Width of the second band of the optical superlattice −6 cos 2x + 10 cos 4x

An atom on the infinite line has H = −d²/dx² + V with V = −6 cos 2x + 10 cos 4x, of period π, in recoil units. Bound the width of band 2, counting the lowest as 1.

Bounds are rounded outwards (lower ones down, upper ones up). Percentages, and bounds on the width for this V, come from the printed numbers.

V is even, so by Floquet theory gap n lies between the levels aₙ and bₙ that grow out of cos nx and sin nx. Band 2 runs from max(a₁, b₁) to min(a₂, b₂), and bounding all four as below shows that these are b₁ and b₂. Subdividing the period proves V ≥ v = −10.5, against −16 from the amplitudes alone.

b₁ is the lowest level among sin x, sin 3x, sin 5x, …, where
V sin x = 3 sin x − 8 sin 3x + 5 sin 5x
V sin 3x = −8 sin x − 3 sin 5x + 5 sin 7x
V sin 5x = 5 sin x − 3 sin 3x − 3 sin 7x + 5 sin 9x
V sin 7x = 5 sin 3x − 3 sin 5x − 3 sin 9x + 5 sin 11x
Twice the mean of f(H − E)g, for f and g up to sin 7x, is the matrix

  [4 − E, −8, 5, 0]
  [−8, 9 − E, −3, 5]
  [5, −3, 25 − E, −3]
  [0, 5, −3, 49 − E]

At E = −2.2728 its pivots in Gaussian elimination (exact in sign) are 6.27, 1.07, 12.6 and −0.0100. As one is negative, min–max gives b₁ < −2.2728. On the omitted waves H − E ≥ q² + v − E, where q ≥ 9 is the wave number. So the Schur complement is at least the matrix minus Σ uuᵀ/(q² + v − E), with u each wave's column of couplings. For the lower bound take E = −2.2748:

omitted | u | denominator
sin 9x | (0, 0, 5, −3) | 81 − 10.5 + 2.2748 = 72.7748
sin 11x | (0, 0, 0, 5) | 121 − 10.5 + 2.2748 = 112.7748

The entries that change are
(3, 3): 27.2748 − 25/72.7748 ≈ 26.93127
(3, 4): −3 + 15/72.7748 ≈ −2.79388
(4, 4): 51.2748 − 9/72.7748 − 25/112.7748 ≈ 50.92945

The pivots become 6.27, 1.08, 12.4 and 0.0210. As none is negative, b₁ ≥ −2.2748.

b₂ is the lowest level among sin 2x, sin 4x, sin 6x, …, where
V sin 2x = −5 sin 2x − 3 sin 4x + 5 sin 6x
V sin 4x = −3 sin 2x − 3 sin 6x + 5 sin 8x
V sin 6x = 5 sin 2x − 3 sin 4x − 3 sin 8x + 5 sin 10x
V sin 8x = 5 sin 4x − 3 sin 6x − 3 sin 10x + 5 sin 12x
Up to sin 8x the matrix is

  [−1 − E, −3, 5, 0]
  [−3, 16 − E, −3, 5]
  [5, −3, 36 − E, −3]
  [0, 5, −3, 64 − E]

At E = −2.0564 its pivots are 1.06, 9.54, 1.24 and −0.0377. As one is negative, b₂ < −2.0564. For the lower bound take E = −2.0598:

omitted | u | denominator
sin 10x | (0, 0, 5, −3) | 100 − 10.5 + 2.0598 = 91.5598
sin 12x | (0, 0, 0, 5) | 144 − 10.5 + 2.0598 = 135.5598

The entries that change are
(3, 3): 38.0598 − 25/91.5598 ≈ 37.786754
(3, 4): −3 + 15/91.5598 ≈ −2.836173
(4, 4): 66.0598 − 9/91.5598 − 25/135.5598 ≈ 65.777083

The pivots become 1.06, 9.57, 1.19 and 0.329. As none is negative, b₂ ≥ −2.0598.

So 0.213 ≤ b₂ − b₁ ≤ 0.2184. With other numbers of waves in each sector:

waves | b₁ | b₂ | uncertainty/width | time
1 | [−8, 5] | [−3.0, −0.9] | 7018% | 2 ms
2 | [−2.41, −1.88] | [−2.25, −1.51] | 590% | 3 ms
3 | [−2.33, −2.08] | [−2.064, −2.038] | 128% | 2 ms
4 | [−2.2748, −2.2728] | [−2.0598, −2.0564] | 2.5% | 2 ms
5 | [−2.27465, −2.27374] | [−2.059400, −2.059324] | 0.46% | 2 ms
6 | [−2.2745686, −2.2745672] | [−2.0593942, −2.0593907] | 0.0023% | 2 ms
7 | [−2.27456851, −2.27456771] | [−2.05939399, −2.05939392] | 0.00040% | 2 ms

The width therefore lies in [0.21517372, 0.21517459], about 7.2% of the free value 4 − 1.

A band's Wannier function is centred on x = 0 if its two edges have the same parity, and on π/2 otherwise (Kohn, Zak). Certified with up to 24 waves, and rounded outwards:

band | bottom | top | centre
1 | a₀ ≥ −3.56 | a₁ ≤ −3.42 | 0
2 | b₁ ≥ −2.28 | b₂ ≤ −2.05 | 0
3 | a₂ ≥ 7.56 | a₃ ≤ 8.60 | 0
4 | b₃ ≥ 12.34 | b₄ ≤ 15.43 | 0

Changing one amplitude:

amplitude of cos 4x | width of band 2
−10 | [0.304, 0.305]
0 | [0.757, 0.758]
5 | [0.388, 0.389]
10 | [0.215, 0.216]
20 | [0.0741, 0.0742]
30 | [0.0283, 0.0284]